Ground-state bootstrap of a loop of three Josephson junctions

Superconducting islands 1 and 2 and the ground, 0, are joined by the junctions 1–0 (area 0.5), 1–2 (flux phase π/2) and 2–0. A junction of the default area, 1, has capacitance C and Josephson energy 2, in units of e²/2C. A further capacitance C joins 1–2. H = 4nᵀc⁻¹n + V, where c is the capacitance matrix in units of C, nⱼ = −i ∂/∂φⱼ counts Cooper pairs, with no cut-off, and
  V = −cos φ₁ − 2 cos φ₂ + 2 sin(φ₁ − φ₂).
Bound the ground energy E₀ on both sides.

Bounds, including derived ones, are rounded outwards (lower ones down, upper ones up). Gaps and growth factors come from the printed numbers.

Here c = [2.5, −2; −2, 3], so the charging energy is (24n₁² + 32n₁n₂ + 20n₂²)/7. For an angle θ, write i[H, θ] = 2κm with [θ, m] = i, and V′ = i[m, V]. The stationarity of m sin tθ is the recursion 2κt⟨m cos tθ m⟩ = ⟨V′ sin tθ⟩ − ½κt³⟨cos tθ⟩. For instance, at t = 1:
  θ = φ₁: κ = 24/7, m = (3n₁ + 2n₂)/3, V′ = (3 sin φ₁ + 4 sin φ₂ + 2 cos(φ₁ − φ₂))/3
    ⟨m cos θ m⟩ = (21 − 72⟨cos φ₁⟩ + 14⟨sin φ₂⟩ − 21⟨cos 2φ₁⟩ − 28⟨cos(φ₁ + φ₂)⟩ + 28⟨cos(φ₁ − φ₂)⟩ + 14⟨sin(2φ₁ − φ₂)⟩)/288
  θ = φ₁ − φ₂: κ = 12/7, m = (2n₁ − n₂)/3, V′ = (2 sin φ₁ − 2 sin φ₂ + 6 cos(φ₁ − φ₂))/3
    ⟨m cos θ m⟩ = (7⟨cos φ₁⟩ + 7⟨cos φ₂⟩ − 18⟨cos(φ₁ − φ₂)⟩ − 7⟨cos(2φ₁ − φ₂)⟩ − 7⟨cos(φ₁ − 2φ₂)⟩ + 21⟨sin(2φ₁ − 2φ₂)⟩)/72
  θ = φ₂: κ = 20/7, m = 0.8n₁ + n₂, V′ = 0.8 sin φ₁ + 2 sin φ₂ − 0.4 cos(φ₁ − φ₂)
    ⟨m cos θ m⟩ = 0.175 − 0.035⟨sin φ₁⟩ − 0.25⟨cos φ₂⟩ − 0.07⟨cos(φ₁ + φ₂)⟩ + 0.07⟨cos(φ₁ − φ₂)⟩ − 0.175⟨cos 2φ₂⟩ + 0.035⟨sin(φ₁ − 2φ₂)⟩

For a real periodic F, H is the local energy ε = (H exp F)/exp F plus a positive form in the operators ∂ⱼ − ∂ⱼF. Take
  F = 0.2 cos φ₁ + 0.4 cos φ₂ − 0.6 sin(φ₁ − φ₂)
  ∂₁F = −0.2 sin φ₁ − 0.6 cos(φ₁ − φ₂)
  ∂₂F = −0.4 sin φ₂ + 0.6 cos(φ₁ − φ₂)
  ε = (−106 − 55 cos φ₁ + 24 sin φ₁ − 150 cos φ₂ − 24 sin φ₂ + 12 cos 2φ₁ + 32 cos(φ₁ + φ₂) − 32 cos(φ₁ − φ₂) + 170 sin(φ₁ − φ₂) + 40 cos 2φ₂ − 24 sin(2φ₁ − φ₂) − 24 sin(φ₁ − 2φ₂) − 54 cos(2φ₁ − 2φ₂))/175
A sum of squares proves ε ≥ −2.19, so E₀ ≥ −2.19. With more harmonics,
  F = 0.19 cos φ₁ + 0.54 cos φ₂ − 0.01 cos(φ₁ + φ₂) + 0.01 cos(φ₁ − φ₂) − 0.73 sin(φ₁ − φ₂) − 0.03 cos 2φ₂ + 0.03 cos(2φ₁ − 2φ₂)
  ε = (−33043 − 11336 cos φ₁ + 7884 sin φ₁ − 12456 cos φ₂ − 5548 sin φ₂ + 2236 cos 2φ₁ + 146 sin 2φ₁ + 4420 cos(φ₁ + φ₂) − 876 sin(φ₁ + φ₂) − 7752 cos(φ₁ − φ₂) + 23572 sin(φ₁ − φ₂) + 2582 cos 2φ₂ + 146 sin 2φ₂ − 380 cos(2φ₁ + φ₂) − 572 cos(2φ₁ − φ₂) − 5548 sin(2φ₁ − φ₂) − 1884 cos(φ₁ + 2φ₂) + 564 cos(φ₁ − 2φ₂) − 7884 sin(φ₁ − 2φ₂) − 3240 cos 3φ₂ − 12 cos(3φ₁ − φ₂) + 19 cos(2φ₁ + 2φ₂) − 8784 cos(2φ₁ − 2φ₂) − 438 sin(2φ₁ − 2φ₂) + 108 cos(φ₁ + 3φ₂) + 876 sin(φ₁ − 3φ₂) + 180 cos 4φ₂ + 456 cos(3φ₁ − 2φ₂) + 648 cos(2φ₁ − 3φ₂) + 36 cos(3φ₁ − 3φ₂) − 2628 sin(3φ₁ − 3φ₂) − 72 cos(2φ₁ − 4φ₂) + 108 cos(4φ₁ − 4φ₂))/35000
Now ε ≥ −1.96, so E₀ ≥ −1.96.

At level L, an operator O combines products of up to L of V's exponentials, and of up to L − 1 with one nⱼ. Every state has ⟨O†O⟩ ≥ 0, and the ground state is stationary and has ⟨O†[H, O]⟩ ≥ 0 too. The least and greatest ⟨H⟩ that they allow bound E₀, by exactly checked semidefinite duals. The gap is from the lower bound to the best trial energy, relative to the energy gained from V, −E₀ ≈ 1.58.

L | operators | lower, from ⟨O†O⟩ alone | lower | upper | gap | seconds
1 | 9 | −1.97 | −1.82 | none | 0.15 | 0.06
2 | 33 | −1.616 | −1.5850 | −0.75 | 0.0015 | 1

Trial states give E₀ ≤ −0.93 (a product state) and E₀ ≤ −1.5826 (all |nⱼ| ≤ 15). With constraints left out at level 2:

restriction | lower | distance from the best trial energy grows by
no exponential multiplies an nⱼ | −1.640 | ×24
only multiples of one term's angle | −1.5881 | ×2.3
⟨O†[H, O]⟩ ≥ 0 only at level 1, stationarity kept | −1.613 | ×13
no new operator uses φ₁ | −1.595 | ×5.2
no new operator uses φ₁ − φ₂ | −1.630 | ×20

The constraints bound other means too. The last two columns are uncertified.

mean of | certified at level 2, with ⟨H⟩ ≤ the trial energy | an optimum of ⟨O†O⟩ ≥ 0 at level 1 | product state
cos φ₁ | [0.283, 0.298] | 0.33 | 0.31
sin(φ₁ − φ₂) | [−0.660, −0.634] | −0.66 | −0.20
cos φ₂ | [0.511, 0.540] | 0.58 | 0.58
n₁² | [0.302, 0.335] | 0.25 | 0.096
n₁n₂ | [−0.285, −0.255] | −0.21 | 0 within 10⁻⁴
cos(φ₁ − φ₂) | [0.170, 0.183] | 0.20 | 0.14
n₂² | [0.400, 0.435] | 0.33 | 0.21

With a flux phase of 0 on junction 1–2 instead, level 2 and a trial state put E₀ in [−1.8947, −1.8909], lower by at least 0.305. With a flux phase of π on junction 1–2 instead, level 2 and a trial state put E₀ in [−1.16716, −1.16622], higher by at least 0.415. Second-order perturbation theory gives −2.013, which is provably too low. The harmonic approximation min V + ½Σω, with min V ≈ −4.404 and ω ≈ 2.83, 3.69, gives −1.144, which is provably too high.